Zero-point energy of ⁶³Cu²⁸Si from local energies

The ²Π state of ⁶³Cu²⁸Si, not rotating and with electron spin ignored, is modelled in cm⁻¹ on the whole line by

H = −1.471 d²/dx² + V, V = 17930y² − 500y³ + 1500y⁴, y = 1 − e⁻ˣ < 1.

Here x = 1.3(r − 2.246) for a bond length r in Å, and the reduced mass 19.367 u gives the kinetic coefficient K = 1.471. V was fitted to B3LYP/def2-TZVPP energies from 1.99 to 2.65 Å (rms error 1 cm⁻¹ about its unrounded minimum) and made to keep a single well outside that range; the rounded numbers define H.

Enclose the lowest eigenvalue E₀, and test the spectroscopic formulas for ⁶³Cu²⁸Si against it. All claims are about this model, not about experiment.

Bounds, including any figure marked "at least", are rounded outwards (lower ones down, upper ones up). Slacks and percentages come from the printed numbers.

Expanding, V = 17930(x² − 1.028x³ + 0.7088x⁴ + …). Perturbation theory then gives levels Y₀₀ + ωₑ(v + ½) − ωₑxₑ(v + ½)², with ωₑ = 2√(1.471·17930) = 324.807820, ωₑxₑ = 1.350083 and Dunham's constant Y₀₀ = 0.051026.

A Morse curve D(y − η)² has levels (2v + 1)√(KD)(1 − η) − K(v + ½)². With D = 17899.6 and η = 5.3×10⁻⁵, V minus that curve is about −5.028×10⁻⁵ + 1.897y + 30.4y² − 500y³ + 1500y⁴, which is at least −0.022 (lowest at y = −0.020). So

E₀ ≥ √(1.471·17899.6)·0.999947 − 1.471/4 − 0.022 ≥ 161.86.

For A = d/dx + W(y), H = K A†A + U with U = V − KW² + K(1 − y)dW/dy, so E₀ ≥ min U. A linear W repeats the Morse comparison. A term wy² in W would cancel the −500y³ at w ≈ −1.54, and keeps U bounded below for |w| < √(1500/1.471) = 31.9. Take

W = −0.5139 + 110.45y − 1.53y²,
U ≈ 162.0835 + 0.01546y − 12.84y² − 2.836y³ + 1497y⁴.

U has minima 162.0557 at y = −0.065 and 162.0561 at y = 0.066, so E₀ ≥ 162.055. That removes 76% of the Morse bound's slack. It is still 0.062 under the best upper bound below, 162.1169787. In an uncertified grid solution the discarded K⟨A†A⟩ accounts for 6.6×10⁻⁵ cm⁻¹, and the rest is the mean of U above the bound.

From above, take φ = exp(−109.98x − 110.5e⁻ˣ). Integrating by parts, 221⟨yⁿ⁺¹⟩ = (1.04 − n)⟨yⁿ⟩ + n⟨yⁿ⁻¹⟩, so ⟨y⟩ = 0.004706, ⟨y²⟩ = 0.0045257386, ⟨y³⟩ = 2.2928×10⁻⁵ and ⟨y⁴⟩ = 6.1232×10⁻⁵. The kinetic energy is 1.471·109.98/2, and

E₀ ≤ ⟨H⟩ ≈ 80.890290 + 81.146493 − 0.011464 + 0.091848, at most 162.11717.

The local energy Hφ/φ ≈ 162.148 + 6.502y − 31.28y² − 500y³ + 1500y⁴ has variance σ² = 0.20494. Also V ≥ 17900y² − 1, which puts E₁ above 482.4. Temple's inequality, E₀ ≥ ⟨H⟩ − σ²/(E₁ − ⟨H⟩), then lowers ⟨H⟩ by 0.20494/(482.4 − 162.11717) ≈ 0.000640, to E₀ ≥ 162.11652.

Now multiply φ by a polynomial F(y). Any positive ψ gives Barta's bound E₀ ≥ min Hψ/ψ, which is the factorization with W = −ψ′/ψ; a linear program chooses F for it. Temple's bound uses the F of lowest energy (Ritz's). Each slack is the distance below 162.1169787, relative to the anharmonic shift |E₀ − ωₑ/2| = 0.287.

degree ≤ | Barta | slack | Temple | slack | Ritz (upper) | time
0 | 159.75 | 825% | 162.11652 | 0.16% | 162.11717 | 100 ms
2 | 161.81 | 107% | 162.11657 | 0.14% | 162.11715 | 400 ms
4 | 162.066 | 18% | 162.1169779 | 0.00028% | 162.1169789 | 500 ms
6 | 162.11653 | 0.16% | 162.1169786 | 3.5×10⁻⁵% | 162.1169787 | 700 ms
8 | 162.116943 | 0.012% | 162.1169786 | 3.5×10⁻⁵% | 162.1169787 | 1.1 s

Barta's certificate for degree ≤ 4 is F = 1 − 0.00603y + 0.02y² + 0.53y³ + 0.2y⁴. Its local energy dips to 162.0662 at y = −0.066 and 162.0664 at y = 0.065, while φ has an rms width of 0.067 in y. Sturm's theorem shows that neither F nor (H − 162.066)(Fφ)/φ has a root with y ≤ 1.

Barta's bound passes Temple's for φ alone at degree 6. For ⁶³Cu²⁸Si the best enclosure is 162.1169786 ≤ E₀ ≤ 162.1169787 cm⁻¹. Hence ωₑ/2 = 162.404 is too high by at least 0.28, ωₑ/2 − ωₑxₑ/4 = 162.0664 is too low by at least 0.050 and ωₑ/2 − ωₑxₑ/4 + Y₀₀ = 162.117415 is too high by at least 0.00043.

Gaps and ratios use the printed bounds unless stated. Intermediate decimals and uncertified values are each rounded from full precision. The final lower bound is the table's at degree 6, and the worked certificates are lower rungs.